Beyond T2 with three-electron density matrices: HPP⁺ with P2–H at 2.4 Å, (8e, 8o)

The model geometry is linear, with these bond lengths in Å: P1–P2 1.87; P2–H 1.42. From there P2–H is set to 2.4 Å, the pieces moving rigidly. H is the Coulomb Hamiltonian of 8 electrons in the 8 natural orbitals of a ¹A₁ CASSCF/cc-pVDZ solution, with 11 inner orbitals (7 a₁, 2 b₁, 2 b₂) kept full. This finite model is defined by its integrals in double precision, and its lower bounds say nothing about the continuum.

Orbitals (C2v labels; main atomic weights):
1 (a₁): nonbonding σ; P2 3s 49%, P1 3s 22%
2 (b₁), 3 (b₂): π(P1–P2); P2 3p 51%, P1 3p 47%
4 (a₁): σ(P1–P2, P2–H); P2 3p 37%, H 1s 36%
5 (a₁): σ*(P2–H); H 1s 59%, P1 3p 16%
6 (b₁), 7 (b₂): π*(P1–P2); P1 3p 51%, P2 3p 48%
8 (a₁): σ*(P1–P2); P 3p 64%, P2 3s 9%, non-valence 16%

The determinant Φ with occupations |22220000⟩ lies at −681.5626 hartree. E is H's lowest singlet eigenvalue, in millihartree (mEh) from there, and −E will be called the correlation energy. How much of the gap that the two-electron conditions leave do the four three-electron conditions close, and which of them matter?

Energy bounds are rounded outwards (lower ones down, upper ones up). The gaps and percentages that follow come from the printed numbers, except the last sentence's shares, which are rounded to add up to 100%.

⟨H⟩ is linear in the one- and two-electron density matrices (the moments), so its minimum under conditions that every state obeys is a lower bound, here certified in interval arithmetic. The minimizing moments are called the optimum. With annihilators a, occupations n = a†a and their total N, ⟨B†B⟩ ≥ 0 for any linear combination B of monomials aa (D), a†a† (Q) or a†a (G). For aaa (T1) or a†aa (T2), the three-electron terms cancel in ⟨B†B + BB†⟩ ≥ 0. The moments are spin-invariant, and obey the sum rules ⟨X(N − 8)⟩ = ⟨XS_z⟩ = 0 for X = 1 or a†a.

Full CI (492 ¹A₁ functions) gives a state Ψ with the leading weights |22220000⟩ 0.769, |22202000⟩ 0.111, |22020020⟩ 0.019, |20220200⟩ 0.019, |21120110⟩ 0.019, |11221100⟩ 0.0085. Ψ proves E ≤ −159.344 and is numerically exact, so a lower bound's gap to that is its own slack. With two-electron moments alone:
conditions | E ≥ | gap | gap over −E | seconds
DQG | −184.6 | 25.256 | 16% | 0.4
DQG+T1 | −170.95 | 11.606 | 7.3% | 0.6
DQG+T1+T2 | −161.219 | 1.875 | 1.2% | 3.4

T1 and T2 each ask only that a sum of two squares be positive. With three-electron moments as further unknowns, each square can be held positive alone: ⟨B†B⟩ ≥ 0 for B of type aaa (D3) and a†a†a† (Q3), which add up to T1, and a†aa (E3) and a†a†a (F3), which add up to T2. The sum rules, now also with X = a†a†aa, tie the 56 electron triples to the 28 pairs. The unknowns grow from 352 to 4,488, and the new conditions are matrices of these sizes, by spatial symmetry.
operators | a₁ | a₂ | b₁ | b₂
D3, Q3, spin 1/2 | 52 | 32 | 42 | 42
D3, Q3, spin 3/2 | 12 | 16 | 14 | 14
E3, F3, spin 1/2 | 160 | 96 | 128 | 128
E3, F3, spin 3/2 | 64 | 48 | 56 | 56

Each line below adds some of them to DQG+T1+T2. An eigenvalue is the least value of a condition's mean square over B with coefficients of norm 1, and the last column has those below −10⁻⁵ of the conditions left out, at the optimum found. That optimum is uncertified. Its three-electron moments do not enter ⟨H⟩ and need not be unique, so one violated inequality can sometimes be mended at no cost, even where the whole condition cannot.
added | E ≥ | gap over −E | share of the DQG+T1+T2 gap closed | seconds | eigenvalues
D3 and Q3 | −161.209 | 1.2% | 0.5% | 124 | E3 −0.012, F3 −0.012
E3 | −160.129 | 0.49% | 58% | 106 | D3 −0.00011, Q3 −0.0020, F3 −0.0040
F3 | −160.167 | 0.52% | 56% | 90 | D3 −0.0012, Q3 −0.00011, E3 −0.0032
E3 and F3 | −159.651 | 0.19% | 84% | 93 | D3 −0.00011, Q3 −0.00009
all four | −159.647 | 0.19% | 84% | 104 | –

With D3 and Q3, the optimum violates E3, for example on orbitals 2, 3 [π(P1–P2)] and 6, 7 [π*(P1–P2)]. Take B₁ = a†₇↓a₃↑a₂↑ and B₂ = a†₃↓a₆↑a₃↑.
rounded mean of | Ψ | optimum
B₁†B₁ = n₂↑n₃↑(1−n₇↓) = n₂↑n₃↑ − n₂↑n₃↑n₇↓ | 0.9003 | 0.8935
B₂†B₂ = n₃↑(1−n₃↓)n₆↑ | 0.0084 | 0.0080
B₁†B₂ = n₃↑a†₂↑a†₃↓a₇↓a₆↑ | 0.0834 | 0.0889
In the last column the cross term's size exceeds the Cauchy–Schwarz limit √(0.8935×0.0080) = 0.0845. For B = B₁ − 9B₂, ⟨B†B⟩ = 0.8935 + 81×0.0080 − 18×0.0889 = −0.0587, against 0.0795 in Ψ. T2 lets this pass, because the optimum's ⟨BB†⟩ is about 1.4, which makes up for it. Imposing this 2×2 block alone gains next to nothing.

With E3, the optimum violates F3, for example on orbitals 2, 3 [π(P1–P2)] and 6, 7 [π*(P1–P2)]. Take B₁ = a†₆↑a†₇↑a₃↓, B₂ = a†₂↑a†₇↑a₇↓ and B₃ = a†₂↑a†₃↑a₃↓.
rounded mean of | Ψ | optimum
B₁†B₁ = n₃↓(1−n₆↑)(1−n₇↑) = n₃↓ − n₃↓n₆↑ − n₃↓n₇↑ + n₃↓n₆↑n₇↑ | 0.89775 | 0.89544
B₂†B₂ = (1−n₂↑)(1−n₇↑)n₇↓ | 0.00836 | 0.00842
B₃†B₃ = (1−n₂↑)(1−n₃↑)n₃↓ | 0.00249 | 0.00215
B₁†B₂ = −(1−n₇↑)a†₂↑a†₃↓a₇↓a₆↑ | −0.08337 | −0.08359
B₁†B₃ = n₃↓a†₂↑a†₃↑a₇↑a₆↑ | 0.03908 | 0.03897
B₂†B₃ = (1−n₂↑)a†₃↑a†₇↓a₇↑a₃↓ | −0.00416 | −0.00426
For B = B₁ + 19B₂ + 22B₃, the last column gives ⟨B†B⟩ = 0.89544 + 361×0.00842 + 484×0.00215 − 38×0.08359 + 44×0.03897 − 836×0.00426 = −0.04744, against 0.19457 in Ψ. T2 lets this pass, because the optimum's ⟨BB†⟩ is about 4.0, which makes up for it. Imposing this 3×3 block alone gains next to nothing.

With F3, the optimum violates E3, for example on orbitals 4 [σ(P1–P2, P2–H)], 5 [σ*(P2–H)] and 8 [σ*(P1–P2)]. Take B₁ = a†₅↓a₈↑a₄↑, B₂ = a†₅↓a₈↑a₅↑, B₃ = a†₄↓a₈↑a₅↑ and B₄ = a†₄↓a₈↑a₄↑.
rounded mean of | Ψ | optimum
B₁†B₁ = n₄↑(1−n₅↓)n₈↑ = n₄↑n₈↑ − n₄↑n₅↓n₈↑ | 0.002552 | 0.002600
B₂†B₂ = n₅↑(1−n₅↓)n₈↑ | 0.001027 | 0.001189
B₃†B₃ = (1−n₄↓)n₅↑n₈↑ | 0.000596 | 0.000535
B₄†B₄ = n₄↑(1−n₄↓)n₈↑ | 0.000439 | 0.000490
B₁†B₂ = (1−n₅↓)n₈↑a†₄↑a₅↑ | 0.000153 | 0.000285
B₁†B₃ = −n₈↑a†₄↑a†₄↓a₅↓a₅↑ | 0.001118 | 0.001090
B₁†B₄ = −n₄↑n₈↑a†₄↓a₅↓ | −0.000119 | −0.000122
B₂†B₃ = −n₅↑n₈↑a†₄↓a₅↓ | 0.000122 | 0.000101
B₂†B₄ = n₈↑a†₄↓a†₅↑a₅↓a₄↑ | 0.000563 | 0.000582
B₃†B₄ = (1−n₄↓)n₈↑a†₅↑a₄↑ | 0.000015 | 0.000087
For B = 3B₁ − 2B₂ − 6B₃ + 4B₄, the last column gives ⟨B†B⟩ = 9×0.002600 + 4×0.001189 + 36×0.000535 + 16×0.000490 − 12×0.000285 − 36×0.001090 − 24×0.000122 + 24×0.000101 − 16×0.000582 − 48×0.000087 = −0.001396, against 0.003816 in Ψ. T2 lets this pass, because the optimum's ⟨BB†⟩ is about 20, which makes up for it. Imposing this 4×4 block alone gains next to nothing.

The optima can be compared with Ψ. In this selection, n with no arrow counts both spins, and S is an orbital's spin.
rounded mean of | Ψ | all four | DQG+T1+T2 | DQG
n₁ | 1.951 | 1.950 | 1.948 | 1.928
n₂, n₃ | 1.906 | 1.904 | 1.899 | 1.855
n₄ | 1.735 | 1.734 | 1.732 | 1.728
n₅ | 0.281 | 0.283 | 0.287 | 0.369
n₆, n₇ | 0.100 | 0.101 | 0.105 | 0.116
n₈ | 0.022 | 0.022 | 0.023 | 0.035
a†₅↑a†₅↓a₄↓a₄↑ | −0.319 | −0.319 | −0.318 | −0.300
a†₆↑a†₆↓a₂↓a₂↑ | −0.154 | −0.154 | −0.156 | −0.157
a†₆↑a†₆↓a₁↓a₁↑ | −0.054 | −0.054 | −0.055 | −0.109
S₂·S₆ | −0.018 | −0.018 | −0.017 | −0.019
S₁·S₅ | −0.012 | −0.013 | −0.013 | −0.009

So −159.647 ≤ E ≤ −159.344. The three-electron conditions divide the gap by about 1.875/0.303 = 6.2, for 31 times the run time. What is left is the sum of the certificate's squares in Ψ. In the one found, before rounding, F3 holds 57%, E3 holds 41% and the others 2%.